Bounds on the spin states of a dimer of corner-sharing t₂g ions with seven electrons

The cluster has six orbitals and seven electrons, with model parameters in eV:
- ion A: orbitals xz, yz and xy at ε = 0, with xz raised by 0.3; U = 4, J = 0.8
- ion B: orbitals xz, yz and xy at ε = −2, with xz raised by 0.3; U = 4, J = 0.8
Each atom has Σ εᵢnᵢ + U Σ nᵢ↑nᵢ↓, plus Kanamori's (U − 5J/2)nᵢnⱼ − 2J Sᵢ·Sⱼ + J(c†ᵢ↑c†ᵢ↓cⱼ↓cⱼ↑ + h.c.) for each pair of its orbitals. The hopping −t Σσ (c†ᵢσ cⱼσ + h.c.) has t = 0.3 for A(xz)–B(xz) and A(yz)–B(yz).

E(S) is this finite model's lowest energy with total spin S, measured from 11 eV, the rounded minimum without hopping. Which spin is lowest, and how much of the Hilbert space does a proof need?

Bounds are rounded outwards (lower ones down, upper ones up, after a tiny safety margin that can shift even round values). Unless stated otherwise, differences and percentages come from the printed numbers, and those marked ≤ are rounded up.

Write n(s) for an atom with n electrons and spin s. The atomic multiplets used below are
- A: 2(1) at 1.6 and 1.9; 3(3/2) at 5.1; 3(1/2) at 7.446, 7.5 and 9.154; 4(1) at 13.9 and 14.2
- B: 3(3/2) at −0.9; 3(1/2) at 1.446, 1.5, 3.1 and 3.154; 4(1) at 5.9 and 6.2; 4(0) at 7.370 and 7.5; 5(1/2) at 14.3 and 14.6

Sort the states of spin S into classes by the multiplet on each atom. If a state's parts have lengths xₖ, then ⟨H⟩ ≥ Σ fₖxₖ² − 2Σ τₖₗxₖxₗ, where fₖ is class k's atomic energy and τₖₗ, for l < k, is the norm of the hopping between two classes. So this comparison matrix's lowest eigenvalue bounds E(S) from below. H also conserves the parity of the electron count in each of {A(xz), B(xz)}, {A(yz), B(yz)}, A(xy) and B(xy), so each parity sector can have its own matrix, and E(S) is at least the least of their bounds. Numerically a lowest state lies in (even, even, odd, even) for S = 1/2 and (even, odd, odd, odd) for S = 3/2 and 5/2. There the matrix has 25 classes for S = 1/2, 12 classes for S = 3/2 and two classes for S = 5/2, of which the table lists the main ones.

class | A B | f | τ to earlier rows, S = 1/2 | τ to earlier rows, S = 3/2 | τ to earlier rows, S = 5/2 | x² at the bound, S = 1/2 | true weight
1 | 3(3/2) 4(1) | 0 | – | – | – | 0.980 | 0.982
2 | 3(3/2) 4(0) | 1.6 | no such state | – | no such state | – | –
3 | 4(1) 3(3/2) | 2 | no such state | 0.200 to 1 | 0.300 to 1 | – | –
4 | 3(1/2) 4(1) | 2.4 | – | 0.224 to 3 | no such state | 0.0002 | 0.00005
5 | 3(1/2) 4(1) | 2.646 | no such state | 0.225 to 3 | no such state | – | –
6 | 3(1/2) 4(0) | 3.816 | – | no such state | no such state | 0.0001 | 0.0001
7 | 3(1/2) 4(0) | 4 | – | no such state | no such state | 0.0002 | 0.0001
8 | 3(1/2) 4(1) | 4.354 | no such state | 0.156 to 3 | no such state | – | –
9 | 4(1) 3(1/2) | 4.4 | 0.245 to 1, 0.0866 to 4, 0.150 to 7 | 0.224 to 1, 0.300 to 2, 0.200 to 4, 0.201 to 5, 0.140 to 8 | no such state | 0.003 | 0.003
10 | 4(1) 3(1/2) | 4.646 | 0.285 to 1, 0.101 to 4, 0.191 to 6, 0.174 to 7 | 0.225 to 1, 0.174 to 2, 0.201 to 4, 0.0973 to 5, 0.140 to 8 | no such state | 0.004 | 0.004
11 | 2(1) 5(1/2) | 1.6 + 14.6 − 11 = 5.2 | 0.346 to 1, 0.122 to 4, 0.104 to 6, 0.212 to 7 | 0.274 to 1, 0.212 to 2, 0.245 to 4, 0.247 to 5, 0.171 to 8 | no such state | 0.005 | 0.004
12 | 2(1) 5(1/2) | 1.9 + 14.3 − 11 = 5.2 | 0.346 to 1, 0.122 to 4, 0.183 to 6, 0.212 to 7 | no such state | no such state | 0.004 | 0.004
13 | 4(1) 3(1/2) | 6 | 0.245 to 1, 0.0866 to 4, 0.147 to 6, 0.150 to 7 | no such state | no such state | 0.002 | 0.002
14 | 4(1) 3(1/2) | 6.354 | 0.197 to 1, 0.0698 to 4, 0.0449 to 6, 0.121 to 7 | 0.156 to 1, 0.121 to 2, 0.140 to 4, 0.140 to 5, 0.203 to 8 | no such state | 0.001 | 0.001
the rest | … | … | … | … | … | 0.0003 | 0.0001

With their entries unrounded, the whole matrices' lowest eigenvalues are at least −0.0951, −0.0636 and −0.0441. Next, keep all states below a cut in f. Alone they give an upper bound. Keeping their coupling to the rest, whose own block is replaced by floors from its comparison matrix, gives a lower bound. For S = 1/2 the cuts keep 3, 21, 103 and 174 of 210 states. The last row is a verified diagonalization, and the others took 0.8 s in all.

method | E(1/2) | E(3/2) | E(5/2)
classes by charge alone | ≥ −0.340 | ≥ −0.217 | ≥ −0.045
classes by multiplet | ≥ −0.107 | ≥ −0.087 | ≥ −0.045
classes by multiplet and parity | ≥ −0.096 | ≥ −0.064 | ≥ −0.045
cut at 1 eV | [−0.096, 0.001] | [−0.064, 0.001] | [−0.045, 0.001]
cut at 3 eV | [−0.095, −0.005] | [−0.062, −0.020] | [−0.045, −0.044]
cut at 6 eV | [−0.094, −0.077] | [−0.062, −0.057] | [−0.045, −0.044]
cut at 10 eV | [−0.094, −0.093] | [−0.062, −0.060] | [−0.045, −0.044]
all states | [−0.0938, −0.0937] | [−0.0613, −0.0612] | [−0.0441, −0.0440]

For S = 1/2 the multiplet bound in the sector shown misses the last row's upper end by 0.0014 eV, or 1.5% of |E(1/2)|, which measures the gain from hopping. Making the true state's couplings between classes all negative accounts for 55% of the unrounded slack; that part is interference around loops of classes. The ground state is a doublet, and the quartet is 32.4 to 32.6 meV higher. Given its upper bound, the rows down to classes by multiplet already exclude the other spins shown. Successive intervals from S = 1/2 are in the ratio 1 : 0.53, where a Heisenberg coupling gives 1 : 5/3 and pure double exchange gives equal ones.

With every hopping scaled, the bound by multiplet and parity and a numerical eigenvector give these brackets.

factor | E(1/2) | E(3/2) | E(5/2) | width/|E(1/2)|
0.25 | [−0.00585, −0.00583] | [−0.00380, −0.00378] | [−0.00281, −0.00280] | ≤0.35%
0.5 | [−0.02345, −0.02336] | [−0.01533, −0.01517] | [−0.01119, −0.01118] | 0.39%
1.5 | [−0.2186, −0.2116] | [−0.152, −0.139] | [−0.09659, −0.09658] | 3.3%
2 | [−0.401, −0.377] | [−0.292, −0.252] | [−0.16620, −0.16619] | 6.4%